A strict-correlation bound on the ground state of three electrons hopping on 7 sites of a simple cubic lattice

A finite lattice model has three spin-½ electrons, at most two per site. The sites are A (0,0,0), B (0,1,0), C (1,1,0), D (0,2,0), E (0,0,1), F (0,1,1), G (1,1,1). The Coulomb pair energy 120/r is rounded to w = 120, 85, 69, 60, 54 at squared distances r² = 1, 2, 3, 4, 5. A pair on one site has w = 240. An attraction −w to each of C and E (−240 on the site itself) gives the rounded site energies v = A −205, B −205, C −309, D −139, E −309, F −205, G −205. With n_i counting the particles on site i, the Hamiltonian is Ĥ = T + Σ v_i n_i + W, where W is the total repulsion and T hops with amplitude −t = −50 along the bonds AB, AE, BC, BD, BF, CG, EF, FG. E₀ is its lowest eigenvalue.

Bounds are rounded outwards (lower ones down, upper ones up). Gaps come from the printed numbers.

The pair energies are
    A   B   C   D   E   F   G
A 240 120  85  60 120  85  69
B     240 120 120  85 120  85
C         240  85  69  85 120
D             240  54  85  69
E                 240 120  85
F                     240 120
G                         240

Upper bounds. Without hopping, a best configuration (list of occupied sites) is ACE, with repulsion 85 + 120 + 69 = 274 and site energy −823, so E₀ ≤ −549. A trial vector from diagonalizing 147 states of least |S_z| gives E₀ ≤ −756.32, with ⟨n⟩ = A 0.22, B 0.36, C 0.92, D 0.05, E 0.92, F 0.29, G 0.23 (rounding makes them total 2.99). Gaps are relative to the 207.32 that hopping gains.

Lower bounds. For any potential u, Ĥ = (T + Σ (v_i + u_i) n_i) + (W − Σ u_i n_i). The first part describes free fermions, and is at least the sum of its lowest filled levels, which are rounded down here. The second is classical, and is at least its minimum over the 77 configurations.
1. Take u = 0. The filled levels sum to −2·369.54 − 334.44 = −1073.52. The classical minimum is 198, at ADG. So E₀ ≥ −875.52 (gap 57%).
2. Take u = −v, which leaves bare hopping. The filled levels sum to −2·126.22 − 50.00 = −302.44. The classical minimum is 274 − 823 = −549, at ACE (tied with BCE, CCE, CDE, CEE, CEF and CEG). So E₀ ≥ −851.44 (gap 46%).
3. Take the mean field of the trial occupations, Σ_{j≠i} w_ij ⟨n_j⟩ + 120⟨n_i⟩, rounded and shifted: u = (71, 88, 61, 0, 57, 86, 69). The filled levels sum to −2·302.63 − 273.78 = −879.04. The classical minimum is 255 − 218 = 37, at ACF. So E₀ ≥ −842.04 (gap 41%).
4. Maximize over u, which is Kohn–Sham theory with the strictly correlated functional, and round: u = (66, 66, 85, 0, 85, 66, 66). The filled levels sum to −2·294.26 − 252.09 = −840.61. The classical minimum is 274 − 236 = 38, at ACE (tied with ACF, BCE, BEG, CDE, CEF and CEG). So E₀ ≥ −802.61 (gap 22%).

Before u is rounded, mixtures of the free ground states and of the classical minima share one density, A 0.23, B 0.38, C 0.91, D 0.04, E 0.92, F 0.31, G 0.21 (uncertified). The determinant of the filled levels is itself a trial state, with energy at most −739.1. The gap of 46.29 has two sources: the trial vector lies 13.19 above step 4's sum of levels and 33.10 above its classical minimum. Eight of the vector's likeliest configurations are
configuration | repulsion W | Σu | W − Σu above its minimum | probability
BCE | 120 + 85 + 69 = 274 | 236 | 0 | 0.191
CEF | 69 + 85 + 120 = 274 | 236 | 0 | 0.146
CEG | 69 + 120 + 85 = 274 | 236 | 0 | 0.090
ACE | 85 + 120 + 69 = 274 | 236 | 0 | 0.088
CCE | 240 + 69 + 69 = 378 | 255 | 85 | 0.080
CEE | 69 + 69 + 240 = 378 | 255 | 85 | 0.066
BEG | 85 + 85 + 85 = 255 | 217 | 0 | 0.046
ACF | 85 + 85 + 85 = 255 | 217 | 0 | 0.035

Changing the hopping, with u optimized anew and each gap relative to that hopping's gain:
t | E₀ ≥, with u = 0 | E₀ ≥, best u | E₀ ≤ | gap
2 | −729.3 | −559.08 | −554.83 | 73%
8 | −732.9 | −589.31 | −573.85 | 62%
20 | −754.3 | −649.77 | −618.12 | 46%
50 | −875.6 | −802.61 | −756.32 | 22%
80 | −1036.5 | −970.95 | −916.46 | 15%
200 | −1739.3 | −1681.14 | −1613.79 | 6.3%